Boundary terms in a cluster bound for the t–J model on a branched chain with four sites per cell at n = 1/4

Spin-½ electrons move on an infinite one-dimensional lattice with sites A, B, C and D in each cell, and the operators c are projected so that no site is doubly occupied. Each cell's bonds, with the far end's cell offset in brackets, are of three types:
  α: A–B, A–D
  β: A–C
  γ: C–C(1)
Coordination numbers are 3 for A and C, and 1 for B and D.

  H = Σ_bonds [−t T_ij + J(S_i·S_j − (1/4) n_i n_j)],

with T_ij = Σ_σ (c†_iσ c_jσ + h.c.), n_i = n_i↑ + n_i↓ and S_i the spin at i. Here t = 1 and J = 0.4. There are n = 1/4 electrons per site, or 1 per cell, and e is the ground-state energy per site.

Take the cluster A0 C0 A1 B1 C1 D1 C2, with sites numbered 1 to 7 in that order. Sites are named by position, so B1 is site B of cell 1. Which equalities between the means of equivalent operators raise its lower bound on e most, once the weights of H's own terms are optimized?

Bounds are rounded outwards (lower ones down, upper ones up). Gaps and percentages come from the printed numbers.

Averaging a ground state over the lattice's symmetries keeps its energy and gives equivalent terms equal means. The equivalent sites are B ~ D. So if a cluster operator h has the same total coefficient, for each type of term, as one cell of H − μ Σ n_i, then 4e − μ = ⟨h⟩, which is at least the lowest level λ of h over all sectors of particle number and Sᶻ. Each bound has its own best μ, and a cluster's means refer to a mixture of the lowest states of h with the right density. The cluster has the bonds α 34 36, β 12 35, γ 25 57. Equal weights give
  h = −(T_34 + T_36) − 0.5(T_12 + T_25 + T_35 + T_57) + 0.4(S_3·S_4 + S_3·S_6) − 0.1(n_3 n_4 + n_3 n_6) + 0.2(S_1·S_2 + S_2·S_5 + S_3·S_5 + S_5·S_7) − 0.05(n_1 n_2 + n_2 n_5 + n_3 n_5 + n_5 n_7) − μ[0.5(n_1 + n_3) + (n_4 + n_6) + (1/3)(n_2 + n_5 + n_7)],
and e ≥ −0.57084 at μ ≈ −1.38. The largest sector has 210 states. Some of the means that should agree are (uncertified)
  S_1·S_2 −0.001, S_3·S_5 −0.174;
  n_1 n_2 0.001, n_3 n_5 0.232;
  T_25 0.712, T_57 0.512;
  S_2·S_5 −0.034, S_5·S_7 −0.012;
  n_2 n_5 0.045, n_5 n_7 0.016;
  n_1 0.101, n_3 0.587;
  n_2 0.371, n_5 0.443, n_7 0.170.
The optimized weights, at μ = −1.28, round to
  h = −2(T_34 + T_36)/2 − 0.09 T_12 − 0.91 T_35 − 0.57 T_25 − 0.43 T_57 + 0.8(S_3·S_4 + S_3·S_6)/2 + 0.46 S_1·S_2 − 0.06 S_3·S_5 + 0.49 S_2·S_5 − 0.09 S_5·S_7 − 0.2(n_3 n_4 + n_3 n_6)/2 + 0.25 n_1 n_2 − 0.35 n_3 n_5 + 0.05 n_2 n_5 − 0.15 n_5 n_7 − 0.05 n_1 + 1.33 n_3 + 2.56(n_4 + n_6)/2 + 0.28 n_2 + 0.91 n_5 + 0.09 n_7.
With 0, 1, 2, … electrons the lowest levels are about 0.00, −0.63, −0.767, −0.765, −0.63, 0.21, 1.50, 3.82. The proved minimum gives e ≥ [−0.76717 − 1.28]/4 ≥ −0.51180. A separate certificate, not shown, has less rounded coefficients, and its own minimum over all particle numbers gives −0.51174.

Upper bounds come from trial states. Uncorrelated sites, filled at random, have energy −0.00625. A Fermi sea with one fixed spin direction on each site (a net spin of 0.12 per site) gives e ≤ −0.47359. Matrix-product states of bond dimension 16, 40 and 100 give e ≤ −0.48159, −0.48235 and −0.48246. A gap is the distance from a lower bound to −0.48246, relative to the energy −0.00625 + 0.48246 = 0.47621 gained over the uncorrelated sites.

If operators F and G are equivalent in the lattice, a multiple of F − G may be added to h, and the best one forces ⟨F⟩ = ⟨G⟩. Below, operators are averaged over the permutations generated by (4 6). We write S_ij = ½ c†_i σ c_j + h.c. (σ being the Pauli matrices). For the five types of operator whose means disagree most, among simple ones on up to three orbitals, imposing just the most violated relation gives
  n_1 T_35 − n_3 T_12, with mean 0.020: e ≥ −0.51104;
  S_1·S_23 − S_3·S_15, with mean 0.019: e ≥ −0.51116;
  n_5 T_13 − n_2 T_13, with mean 0.019: e ≥ −0.51142;
  n_5 T_37 − n_2 T_15, with mean 0.019: e ≥ −0.51076;
  S_2·S_15 − S_5·S_37, with mean 0.017: e ≥ −0.51022.
Each step below makes such trials and keeps the best, reoptimizing all coefficients. An arrow is a translation, and ~ another symmetry.
step | F | G | their sites | ⟨F⟩, ⟨G⟩ before | both after | lower bound | its rise as a share of the starting gap
1 | S_2·S_15 | S_5·S_37 | C0 A0 C1 → C1 A1 C2 | −0.078, −0.095 | −0.090 | −0.51022 | 5.2%
2 | n_1 T_35 | n_3 T_12 | A0 A1 C1 ~ A1 A0 C0 | 0.222, 0.211 | 0.214 | −0.51003 | 0.6%
3 | S_5·S_13 | S_2·S_13 | C1 A0 A1 ~ C0 A0 A1 | −0.098, −0.109 | −0.100 | −0.50955 | 1.6%
4 | T_15 | T_37 | A0 C1 → A1 C2 | 0.456, 0.439 | 0.444 | −0.50941 | 0.5%
5 | n_1 n_5 | n_3 n_7 | A0 C1 → A1 C2 | 0.119, 0.111 | 0.114 | −0.50919 | 0.8%
6 | S_2·S_34 | S_7·S_34 | C0 A1 B1 ~ C2 A1 B1 | −0.085, −0.089 | −0.086 | −0.50913 | 0.2%
7 | n_1 T_25 | n_3 T_25 | A0 C0 C1 ~ A1 C0 C1 | 0.159, 0.155 | 0.157 | −0.50909 | 0.1%
8 | n_2 T_37 | n_7 T_23 | C0 A1 C2 ~ C2 C0 A1 | 0.150, 0.145 | 0.147 | −0.50901 | 0.3%

At step 3 the largest mismatch, 0.021 between T_15 and T_37, would have gained 0.00025, against 0.00048 for the one kept.

Optimizing the weights of H's terms imposes 9 relations and gives −0.51174. Whole families add to that:
family | more relations | lower bound | share of that gap closed
+ n_k T_ij | 20 | −0.50909 | 9.1%
+ S_k·S_ij | 20 | −0.50982 | 6.6%
+ n_k S_i·S_j | 20 | −0.51055 | 4.1%
+ n_k n_i n_j | 6 | −0.51095 | 2.7%
+ n_i n_j | 3 | −0.51158 | 0.5%
+ S_i·S_j | 3 | −0.51169 | 0.2%
+ the families on up to two orbitals together | 9 | −0.51107 | 2.3%
+ the families on up to three orbitals together | 75 | −0.50797 | 13%
The single families' largest mismatches at the optimized weights are n_1 T_35 0.226 against n_3 T_12 0.206; S_1·S_23 −0.086 against S_3·S_15 −0.105; n_1 S_3·S_5 −0.003 against n_3 S_1·S_2 −0.007; n_1 n_2 n_5 0.004 against n_3 n_5 n_7 0.0003; n_1 n_5 0.119 against n_2 n_3 0.111; S_1·S_5 −0.076 against S_3·S_7 −0.079.
The family T_ij, with three relations, gains next to nothing alone and has no row. The last row took 1 s from a warm start, and the eight chosen relations reach 72% of its gain over their starting point.

The gap 0.02551 of the best bound splits among the terms of H by the difference of their uncertified means:
term | coefficient per site | mean in the bound | in the best trial state | part of the gap
T_ij on α bonds | −0.5 | 0.436 | 0.465 | −0.015
S_i·S_j on α bonds | 0.2 | −0.005 | −0.001 | 0.001
T_ij on β bonds | −0.25 | 0.582 | 0.584 | −0.001
S_i·S_j on β bonds | 0.1 | −0.039 | −0.022 | 0.002
T_ij on γ bonds | −0.25 | 0.523 | 0.384 | 0.035
S_i·S_j on γ bonds | 0.1 | −0.052 | −0.022 | 0.003
Three smaller terms, not listed, make up 0.0005.

Result: −0.50797 ≤ e ≤ −0.48246, a gap of 5.4%. The lower bound comes from adding the families on up to three orbitals together, by a separate certificate that is not shown. The best mean-field energy found, −0.47359, is too high by 0.00887 to 0.03438.